Magnetization curves of an Ising model on the rock-salt lattice, with J₁ and J₂′

The infinite rock-salt lattice consists of the integer points (x, y, z), of type A where x + y + z is even and B where it is odd, with metric R² = x² + y² + z². Each site has a spin σ = ±1, and H = Σ J σᵢσⱼ, counting each pair once, with couplings labelled by symmetry class.

class | R² | example | pairs per site
1 | 1 | (0,0,0) to (1,0,0), A–B | 3
2′ | 2 | (1,0,0) to (0,1,0), B–B | 3

Bound the least energy per site E₀ at each magnetization M from 0 to 1, for (J₁, J₂′) = (12, 5) and (1, 1).

With spatial averages M = ⟨σ⟩ and C = ⟨σᵢσⱼ⟩, the energy per site is E = 3J₁C₁ + 3J₂′C₂′. An inequality that holds in every state of a small cluster can be averaged over all the cluster's symmetry images. That makes it a linear constraint on these moments in any configuration, periodic or not. Below, a, b, c, … are the values on a cluster's sites, in order, and brackets give the classes of their pairs. Coexisting domains of two structures attain the chord between their points (M, E). Kanamori's method proves a chord to be E₀ by writing E minus the chord as a sum of nonnegative terms. Overall M = (M_A + M_B)/2.

For (12, 5), E = 36C₁ + 15C₂′. A search of periodic cells suggests these structures, with moments (M_A, M_B, C₁, C₂′):
I: σ = +1 on type A and σ = −1 on type B; (1, −1, −1, 1); M = 0, E = −21
II: σ = −1 only at (1,0,0), (0,1,0), (0,0,1), with periods (2,0,0), (0,2,0), (0,0,2) (8-site cell); (1, −1/2, −1/2, 0); M = 1/4, E = −18
III: σ = −1 only at (0,0,1), with periods (1,0,1), (1,0,−1), (0,2,0) (4-site cell); (1, 0, 0, −1/3); M = 1/2, E = −5
IV: σ = −1 only at (1,0,0), with periods (2,0,0), (0,2,0), (0,0,2) (8-site cell); (1, 1/2, 1/2, 0); M = 3/4, E = 18
V: σ = +1 everywhere; (1, 1, 1, 1); M = 1, E = 51

On the pair a (0,0,0), b (1,0,0) [types AB; in class 1], L₁ = ⟨(1−a)(1−b)⟩ = 1 − M_A − M_B + C₁ ≥ 0.
On the right triangle a (0,0,0), b (1,0,0), c (0,1,0) [types ABB; ab, ac in class 1; bc in 2′], ⟨(a+b+c)²⟩ = 3 + 4C₁ + 2C₂′ ≥ 1, as the sum is odd, so L₂ = 1 + 2C₁ + C₂′ ≥ 0.
Chord I–II is exact, as E − (12M − 21) = 6L₁ + 15L₂ ≥ 0.
On a (0,0,0), b (1,0,0), c (0,1,0), d (1,1,0), e (0,0,1), f (1,1,1) [types ABBABB], add these lines, whose means follow the arrows:
  −(a + d) → −2M_A
  −(b + c) → −2M_B
  ab + ac + ae + bd + cd + df → 6C₁
  bc + be + bf + ce + cf + ef → 6C₂′
Over 2⁶ states the least sum is −4, so L₃ = 2 − M_A − M_B + 3C₁ + 3C₂′ ≥ 0.
Chord II–III is exact, as E − (52M − 31) = 21L₁ + 5L₃ ≥ 0.
On the regular tetrahedron a (1,0,0), b (0,1,0), c (0,0,1), d (1,1,1) [types BBBB; all pairs in class 2′], ⟨(a+b+c+d−1)²⟩ = 5 − 8M_B + 12C₂′ ≥ 1, so L₄ = 1 − 2M_B + 3C₂′ ≥ 0.
Chord III–IV is exact, as E − (92M − 51) = 36L₁ + 5L₄ + 10(1 − M_A) ≥ 0.
On (1,0,0), (0,1,0) [types BB; in class 2′], L₅ = ⟨(1−a)(1−b)⟩ = 1 − 2M_B + C₂′ ≥ 0.
Chord IV–V is exact, as E − (132M − 81) = 36L₁ + 15L₅ + 30(1 − M_A) ≥ 0.

So in a field, with energy E − hM, M = 0 for 0 < h < 12, M = 1/4 for 12 < h < 52, M = 1/2 for 52 < h < 92, M = 3/4 for 92 < h < 132 and M = 1 for h > 132. A linear program at fixed M also bounds E₀, starting from the range that the one-site moments leave each term alone (Fréchet's inequalities). The table gives its bound at the M of I, II, III and IV as larger clusters are admitted, and the worst gap there, relative to the 339/16 by which II beats a random arrangement with the same M, which has E = 51/16.

M | 0 | 1/4 | 1/2 | 3/4 | gap
each term alone (Fréchet) | −51 | −33 | −15 | 18 | 142%
plus L on ≤ 3 sites | −21 | −18 | −15 | 18 | 47%
plus L on ≤ 4 sites | −21 | −18 | −5 | 18 | 0
plus L on ≤ 6 sites | −21 | −18 | −5 | 18 | 0

For (1, 1), E = 3C₁ + 3C₂′. The candidates are:
VI: σ = −1 only where x + z ≡ 0 mod 2 (4-site cell); (0, 0, −1/3, −1/3); M = 0, E = −2
III: M = 1/2, E = −1
IV: M = 3/4, E = 3/2
V: M = 1, E = 6

Chord VI–III is exact, as E − (2M − 2) = L₃ ≥ 0.
Chord III–IV is exact, as E − (10M − 6) = 3L₁ + L₄ + 2(1 − M_A) ≥ 0.
Chord IV–V is exact, as E − (18M − 12) = 3L₁ + 3L₅ + 6(1 − M_A) ≥ 0.
So M = 0 for 0 < h < 2, M = 1/2 for 2 < h < 10, M = 3/4 for 10 < h < 18 and M = 1 for h > 18.

The searches whose results were kept took 0.06 s, with candidate clusters and inequalities already listed.